Two-sided Dirac bounds for a quark with scalar confinement

In the continuum in three dimensions (ħ = c = 1, unit mass), the radial Dirac equations are G′ + κG/r = (1 + S + E − V)F and F′ − κF/r = (1 + S − E + V)G, with V = −0.3/r and S = 0.4r^(3/2). The less singular solution is taken at r = 0. Bound the lowest level above −1 for κ = −1, κ = −2 and κ = 1. Errors are relative to E.

Bounds are rounded outwards (lower ones down, upper ones up). Errors come from the printed numbers.

Eliminating F shows that Q = ∫[(G′ + κG/r)²/(1 + S + E − V) + (1 + S − E + V)G²] dr vanishes on an eigenfunction. Its denominator is positive for E > −1, as V ≤ S. Completing the square with any guess y(r) for −F/G gives Q ≥ ∫(1 + y²)(L − E)G² dr, where L = V + ((1 + S)(1 − y²) + y′ − 2κy/r)/(1 + y²). So E ≥ inf L. Since Q falls as E rises, any G with Q < 0 at a trial energy puts a level below it (Talman's minimax). Averages are taken in G². From a simple start, and with coefficients from convex optimization, each step adds the term that does best and can be rounded and proved in interval arithmetic, with near ties going to the shorter formula. A few of the others, picked by rank, are compared with it, using unrounded and uncertified optima. The tables give L at a few radii, the lower bound's error, and the time to round and prove it. Errors are measured from the middle of a validated node count's interval.

Take κ = −1.
1. With y = 0.4, L = V + (0.84(1 + S) + 0.8/r)/1.16 ≥ 1.4, tightest at r ≈ 0.96.
2. Adding r/(25 + r²) removes 97% of the error. That gain would be 93% as large with r e^(−0.2r) and 41% with 1/(0.5 + r). With y = 0.165 + 5.21r/(25 + r²), y′ + 2y/r = 0.33/r + 5.21(75 + r²)/(25 + r²)² and L ≥ 1.5749, tightest at r ≈ 0.67 and 2.2.
3. Adding r/√(1 + r²) removes 85% of the error. That gain would be 92% as large with r e^(−0.2r) and 57% with 1/(0.5 + r). With y = 0.15354 + 4.97r/(25 + r²) + 0.0279r/√(1 + r²), y′ + 2y/r = 0.30708/r + 4.97(75 + r²)/(25 + r²)² + 0.0279(3 + 2r²)/(1 + r²)^(3/2) and L ≥ 1.57924, tightest at r ≈ 0.72 and 1.7.
4. Adding e^(−r) removes 47% of the error. That gain would be 94% as large with r e^(−r) and 78% with 1/(0.05 + r). With y = 0.1 + 5.17r/(25 + r²) + 0.06443r/√(1 + r²) + 0.0543e^(−r), y′ + 2y/r = 0.2/r + 5.17(75 + r²)/(25 + r²)² + 0.06443(3 + 2r²)/(1 + r²)^(3/2) + 0.0543(2/r − 1)e^(−r) and L ≥ 1.5796, tightest at r ≈ 0.24, 0.87 and 1.8.
A node count gives 1.580012 < E < 1.580013.
step | L(0.2) | L(0.57) | L(1) | L(1.6) | L(2) | error | time
1 | 2.70 | 1.53 | 1.40 | 1.55 | 1.74 | 11% | 10 ms
2 | 1.6314 | 1.5758 | 1.5781 | 1.5789 | 1.5755 | 0.32% | 0.1 s
3 | 1.58433 | 1.57949 | 1.57961 | 1.57943 | 1.58005 | 0.049% | 0.2 s
4 | 1.57977 | 1.57998 | 1.57966 | 1.57973 | 1.58012 | 0.026% | 0.4 s
G = r e^(−1.4r) has ⟨V + S⟩ ≈ 0.07652 and ⟨1.4²/(2.634 + S − V)⟩ ≈ 0.55741, whose sum is below 0.634, so E ≤ 1.634 (3.4%). G = r e^(−3.25√(r² + 6.25)) has ⟨V + S⟩ ≈ 0.100726 and ⟨(3.25r/√(6.25 + r²))²/(2.5857 + S − V)⟩ ≈ 0.484867, whose sum is below 0.5857, so E ≤ 1.5857 (0.36%). The Schrödinger equation gives about 1.893, rest mass included, which these bounds exclude even without the node count.

Take κ = −2.
1. With y = 0.4, L = V + (0.84(1 + S) + 1.6/r)/1.16 ≥ 1.97, tightest at r ≈ 1.4.
2. Adding r/(25 + r²) removes 98% of the error. That gain would be 89% as large with r e^(−0.2r). With y = 0.089 + 5.213r/(25 + r²), y′ + 4y/r = 0.356/r + 5.213(125 + 3r²)/(25 + r²)² and L ≥ 2.1224, tightest at r ≈ 0.91 and 1.9.
3. Adding r/(5 + r) removes 70% of the error. That gain would be 34% as large with r e^(−5r). With y = 0.0755 + 2.7r/(25 + r²) + 0.6584r/(5 + r), y′ + 4y/r = 0.302/r + 2.7(125 + 3r²)/(25 + r²)² + 0.6584(25 + 4r)/(5 + r)² and L ≥ 2.12404, tightest at r ≈ 0.95 and 1.8.
A node count gives 2.124754 < E < 2.124755.
step | L(0.5) | L(0.99) | L(1.5) | L(2) | L(3) | error | time
1 | 2.99 | 2.10 | 1.98 | 2.08 | 2.59 | 7.3% | 20 ms
2 | 2.1383 | 2.1227 | 2.1235 | 2.1226 | 2.1705 | 0.11% | 0.1 s
3 | 2.12768 | 2.12405 | 2.12427 | 2.12420 | 2.1424 | 0.034% | 0.3 s
G = r² e^(−1.7r) has ⟨V + S⟩ ≈ 0.51033 and ⟨1.7²/(3.201 + S − V)⟩ ≈ 0.69060, whose sum is below 1.201, so E ≤ 2.201 (3.6%). G = r² e^(−5.42√(r² + 25)) has ⟨V + S⟩ ≈ 0.5270942 and ⟨(5.42r/√(25 + r²))²/(3.12543 + S − V)⟩ ≈ 0.5983325, whose sum is below 1.12543, so E ≤ 2.12543 (0.032%).

Take κ = 1.
1. With y = −0.4, L = V + (0.84(1 + S) + 0.8/r)/1.16 ≥ 1.4, tightest at r ≈ 0.96.
2. Adding 1/(0.5 + r) removes 97% of the error. That gain would be 94% as large with e^(−r). With y = 0.94 − 2.07/(0.5 + r), y′ − 2y/r = −1.88/r + 8.28(1 + 3r)/(r(1 + 2r)²) and L ≥ 2.138, tightest at r ≈ 0.64 and 1.7.
A node count gives 2.16066 < E < 2.16067.
step | L(0.3) | L(0.77) | L(1.3) | L(1.9) | L(3) | error | time
1 | 2.07 | 1.43 | 1.45 | 1.69 | 2.36 | 35% | 10 ms
2 | 2.336 | 2.145 | 2.149 | 2.141 | 2.255 | 1.0% | 0.1 s
G = r² e^(−1.7r) has ⟨V + S⟩ ≈ 0.51033 and ⟨(3/r − 1.7)²/(3.211 + S − V)⟩ ≈ 0.70046, whose sum is below 1.211, so E ≤ 2.211 (2.3%). G = r² e^(−3.69√(r² + 9)) has ⟨V + S⟩ ≈ 0.498648 and ⟨(3/r − 3.69r/√(9 + r²))²/(3.1663 + S − V)⟩ ≈ 0.667560, whose sum is below 1.1663, so E ≤ 2.1663 (0.26%).

Without the node counts, the best bounds above put E(−2) − E(−1) between 0.5383 and 0.5459, and E(1) − E(−2) between 0.012 and 0.043, which fixes the sign of this spin–orbit splitting.